Lower bounds from smaller clusters, for p π⁺ p̄ μ⁻

Four point charges move in continuous three-dimensional space, with H = Σ pᵢ²/2mᵢ + Σᵢ<ⱼ qᵢqⱼ/rᵢⱼ and ħ = 1. Particles 1 to 4 are p, p̄, π⁺, μ⁻, with charges +1, −1, +1, −1 and masses 8.88, 8.88, 1.321, 1 in muon masses, so that energies are in muonic hartree. Only Coulomb forces act, and nothing decays. E is the bottom of the spectrum, at zero total momentum. Labels such as 12 name groups of particles. Bound E by splitting H.

Bounds are rounded outwards (lower ones down, upper ones up), with each ν in the sums over pairs rounded down. Gaps, and percentages of them, come from the printed numbers.

If H is split into pieces, E is at least the sum of their ground energies. An attraction −g/r with kinetic energy νk²/2, where the momentum k is conjugate to the separation, has the ground energy −g²/(2ν). An isolated pair has ν = 1/mᵢ + 1/mⱼ:
attracting pairs | g | ν | energy alone
12 | 1 | 1/8.88 + 1/8.88 | −2.22
14 | 1 | 1/8.88 + 1 | −0.4494
23 | 1 | 1/8.88 + 1/1.321 | −0.5750
34 | 1 | 1/1.321 + 1 | −0.2846

Drop the repulsions (13, 24) and divide each particle's kinetic energy equally among its attractions. Rounded down, the pairs get ν₁₂ = 0.1126; ν₁₄ = 0.5563; ν₂₃ = 0.4348; ν₃₄ = 0.8785, so E ≥ −½[1/0.1126 + 1/0.5563 + 1/0.4348 + 1/0.8785] ≥ −7.0584. Better, particle 1 gives all to 12; 2 gives all to 12; 3 gives 0.77 to 23 and 0.23 to 34; 4 gives 0.59 to 14 and 0.41 to 34. Then ν₁₂ = 0.2252; ν₁₄ = 0.59; ν₂₃ = 0.5828; ν₃₄ = 0.5841, and E ≥ −½[1/0.2252 + 1/0.59 + 1/0.5828 + 1/0.5841] ≥ −4.7817.

At zero total momentum p₁ can be eliminated, and any combination Σcₙpₙ with cⱼ − cᵢ = 1 (and c₁ = 0) is conjugate to the separation of i and j. A semidefinite program picks
k₁₂ = p₂ + 0.594p₃ + 0.43p₄, ν₁₂ = 0.222
k₁₄ = 0.038p₂ + 0.194p₃ + p₄, ν₁₄ = 0.75
k₂₃ = −0.046p₂ + 0.954p₃ + 0.202p₄, ν₂₃ = 0.66
k₃₄ = −0.01p₂ − 0.426p₃ + 0.574p₄, ν₃₄ = 0.888
To three decimals, Σνk² is 0.225p₂² + 0.868p₃² + 1.111p₄² + 0.224p₂·p₃ + 0.225p₂·p₄ + 0.225p₃·p₄, and twice the kinetic energy is 0.225p₂² + 0.87p₃² + 1.113p₄² + 0.225p₂·p₃ + 0.225p₂·p₄ + 0.225p₃·p₄. Unrounded, the latter minus the former is positive semidefinite. So E ≥ −½[1/0.222 + 1/0.75 + 1/0.66 + 1/0.888] ≥ −4.2396.

A triple can also keep part of a repulsion. Each takes a positive part of the kinetic form, which fixes its three ν (rounded here, with their shares of the isolated values; the rest of each is spent in triples that lack that pair). Its energy is at least inf (hφ)/φ for its Hamiltonian h and any φ > 0 (Barta). Here log φ is a polynomial of 255 terms in compactified distances, and Bernstein expansions verify the infimum. With optimized shares:
124: potential −0.51/r₁₂ − 0.88/r₁₄ + 0.88/r₂₄, with ν₁₂ = 0.1149 (51%), ν₁₄ = 0.3456 (31%), ν₂₄ = 0.1046 (9.4%). Its pair 12 alone would have −1.132, and the triple is above −1.13683.
123: potential −0.49/r₁₂ − 0.89/r₂₃ + 0.88/r₁₃, with ν₁₂ = 0.1104 (49%), ν₂₃ = 0.3788 (44%), ν₁₃ = 0.1379 (16%). Its pair 12 alone would have −1.087, and the triple is above −1.09285.
234: potential −0.11/r₂₃ − 0.48/r₃₄ + 0.12/r₂₄, with ν₂₃ = 0.2587 (30%), ν₃₄ = 0.8434 (48%), ν₂₄ = 0.2004 (18%). Its pair 34 alone would have −0.1366, and the triple is above −0.13699.
134: potential −0.12/r₁₄ − 0.52/r₃₄ + 0.12/r₁₃, with ν₁₄ = 0.4287 (39%), ν₃₄ = 0.9136 (52%), ν₁₃ = 0.1275 (15%). Its pair 34 alone would have −0.1480, and the triple is above −0.14879.
So E ≥ −1.13683 − 1.09285 − 0.13699 − 0.14879 ≥ −2.5155.

Alternatively, keep all six forces. At each distance R of its nuclei, a hydrogen molecule's electrons lie above the clamped curve W(R), which includes 1/R and is bounded below separately. Let −ε(s) be the resulting lower bound on the nuclear motion sk²/2 + W, so that ε(0) = 1.1746. Let 2 and 4 play the molecule's electrons, with an inverse mass of at least a = 0.1126, and keep only the relative motion of 1 and 3, whose inverse masses, rounded down, add up to ν = 0.8696. Scaling gives s = ν/a ≥ 7.7, and E ≥ −ε/a = −1.0118/0.1126 ≥ −8.9858. Better, give a share θ of the whole potential to this molecule, with a = 0.1126, and the rest to a second, of opposite charges, in which 1 and 3 play the electrons, with inverse mass b = 0.1126. What is left lets the nuclei vibrate with s = (0.8696 − 2b)/a ≥ 5.7 and (1.1126 − 2a)/b ≥ 7.8. So E ≥ −1.0118θ²/a − 1.0118(1 − θ)²/b, whose maximum, near θ = 0.500, is at least −4.4929. The value ε = 1.0118 isn't set by the well, but is all that is proved about W beyond R = 170.

From above, the separately calculated fragments 12 + 34 give E ≤ −2.5045, which 200 correlated Gaussians don't improve. Relative to that energy:
pieces | E ≥ | gap | seconds
pairs, equal shares | −7.0584 | 182% | –
pairs, tuned shares | −4.7817 | 91% | –
pairs, mixed momenta | −4.2396 | 69% | 0.06
triples | −2.5155 | 0.44% | 140
one hydrogen molecule | −8.9858 | 259% | –
two hydrogen molecules | −4.4929 | 79% | –
Thus −2.5155 ≤ E ≤ −2.5045, from the row for triples. Triples close 99% of the gap that pairs leave.

The rest is uncertified. The triples' own trial energies add up to −2.5047, so up to about 98% of their gap comes from bounding them, and the rest from the splitting. With the repulsions dropped, the best triples would give about −4.16. The last column is the loss, relative to |E|, of the best splitting without that triple and its copies.
triple | loss without it
124 | 14%
123 | 18%
234 | under 0.5%
134 | under 0.5%